Two protons and two neutrons in the 0d5/2 shell with a delta force: bounds on the lowest I = 0, T = 0 level

Two protons and two neutrons occupy one j = 5/2 orbit, a finite basis of 12 states, as in the simplest model of ²⁰Ne on a ¹⁶O core. In MeV,
H = −2 n₀ − 0.54 n₁ − 0.46 n₂ − 0.3 n₃ − 0.19 n₄ − 0.48 n₅,
where n_J counts the pairs of angular momentum J = 0, …, 5 (isospin 1 for even J, 0 for odd). The pair energies are those of an attractive contact force whose spin-triplet strength is 0.5 times its singlet strength, scaled and rounded. Bound E, the lowest of the two levels with total spin I = 0 and isospin T = 0.

Bounds are rounded outwards (lower ones down, upper ones up), and the certificate's collected terms down. Gaps and percentages come from the printed numbers.

⟨H⟩ depends only on the mean n_J ≥ 0, so minimizing it under any conditions that every state obeys bounds E from below. There are 4·3/2 = 6 pairs, so E ≥ 6·(−2) = −12. Written as a sum over pairs, T² fixes Y = n₀ + n₂ + n₄ at T(T + 1)/2 + 3·4·2/8 = 3. Likewise I² fixes X = 2 n₁ + 6 n₂ + 12 n₃ + 20 n₄ + 30 n₅ at I(I + 1) + 4·2·j(j + 1) = 70. These sum rules give −7.483, at n₀ = 3, n₁ = 5/7 and n₅ = 16/7.

The square of the rank-k multipole operator (k = 2, …, 5) can't be negative. Recoupled into pairs, it is G_k = 4 + 2 Σ R_k(J) n_J ≥ 0, with R_k(J) = −6(−1)^J{5/2 5/2 J; 5/2 5/2 k} (a 6j symbol). The isovector one (k ≥ 1) is G′_k = 12 + 2 (Σ_(J even) − 3 Σ_(J odd)) R_k(J) n_J ≥ 0. The SO(5) quasi-spin Casimir gives n₀ = [(4 − v)(14 − v)/4 + t(t + 1)]/6 at seniority v and reduced isospin t. State counting allows (v, t) = (0, 0) and (4, 0), with n₀ = 7/3 and 0, so n₀ ≤ 7/3.

Of these 10 inequalities the minimum violates three. Each step imposes the violated one that raises the bound most.
1. Imposing n₀ ≤ 7/3 gives E ≥ −6.465, at n₀ = 7/3, n₁ = 6/7, n₂ = 2/3 and n₅ = 15/7. In its place, G₃ (which was −1.9) would give −6.860 and G₅ (which was −0.97) would give −6.906.
2. G₃ = 4 − (210 n₀ + 66 n₁ − 87 n₂ − 79 n₃ + 95 n₄ − 25 n₅)/105 is −1/7 there. Imposing G₃ ≥ 0 gives E ≥ −6.436, at n₀ = 7/3, n₁ = 27/35, n₂ = 2/3, n₃ = 2/15 and n₅ = 44/21.
Now all 10 hold. For a certificate, subtract the conditions with rounded multipliers, collect terms, and give all 6 pairs the lowest coefficient:
H ≥ H − 0.988 (7/3 − n₀) − 0.204 G₃ + 0.201 (Y − 3) + 0.00417 (X − 70)
≥ −4.0163 − 0.4030 n₀ − 0.4035 n₁ − 0.4031 n₂ − 0.4035 n₃ + 0.2789 n₄ − 0.4035 n₅
≥ −4.0163 − 6·0.4035 ≥ −6.438. The unrounded certificate, which isn't printed, proves the stronger −6.436.
Leaving out one group at a time, the linear program falls to −6.465 without the odd-rank G_k, and can spare seniority, the G′_k or the even-rank G_k.

Trial states in this sector bound E from above. The one of seniority 0, with n_J ≈ 2.33, 0.43, 0.24, 1.00, 0.43, 1.57, gives E ≤ −6.143. One of greatest G₂, with n_J ≈ 1.97, 0.86, 0.99, 0.14, 0.04, 2.00, gives E ≤ −5.869. The best I = 0, T = 0 vector in 29 determinants (10 ms), with n_J ≈ 2.30, 0.56, 0.42, 0.70, 0.28, 1.75, gives E ≤ −6.1972. The best vector's excess of 0.2408 MeV over −6.438 comes from the certificate's terms (multiplier times value in the unrounded state), led by 0.6824·0.281 for n₄ (80%), 0.988·0.0313 for (7/3 − n₀) (13%) and 0.204·0.0767 for G₃ (6%).

For O of the form a†a†a† (T1) or a†a†a (T2), the three-body terms of O†O + OO† ≥ 0 cancel, which leaves 25 matrix conditions on the n_J, of size ≤ 6. Step 2 violates nine, above all T2 at rank 1/2 and isospin 1/2. That one implies −88 n₀ − 89 n₁ + 186 n₂ + 227 n₃ − 55 n₄ + 32 n₅ ≥ 0, where step 2 has −53, and this cut alone gives −6.315. With all 25, a minimum (uncertified) has n_J ≈ 2.30, 0.57, 0.44, 0.66, 0.26, 1.77.
conditions | E ≥ | gap | time
sum rules | −7.483 | 35% | <1 ms
linear program | −6.436 | 6.4% | 1 ms
+ T1 | −6.436 | 6.4% | 20 ms
+ T2 | −6.2028 | 0.15% | 40 ms
Gaps to the upper bound are shares of the 3.7095 MeV of binding below −2.4877, the mean energy of all T = 0 states. So −6.2028 ≤ E ≤ −6.1972 MeV, with the lower bound from the T2 row, whose own certificate isn't printed.

For 4 nucleons and I = 0, each isospin has its own value of Y, and so its own two lower bounds and upper bound:
T | levels | linear program | + T1, T2 | E ≤
0 | 2 | −6.44 | −6.21 | −6.19
2 | 1 | −4.01 | −4.01 | −4.00
This proves that T = 0 lies lowest, by at least 2.18 MeV.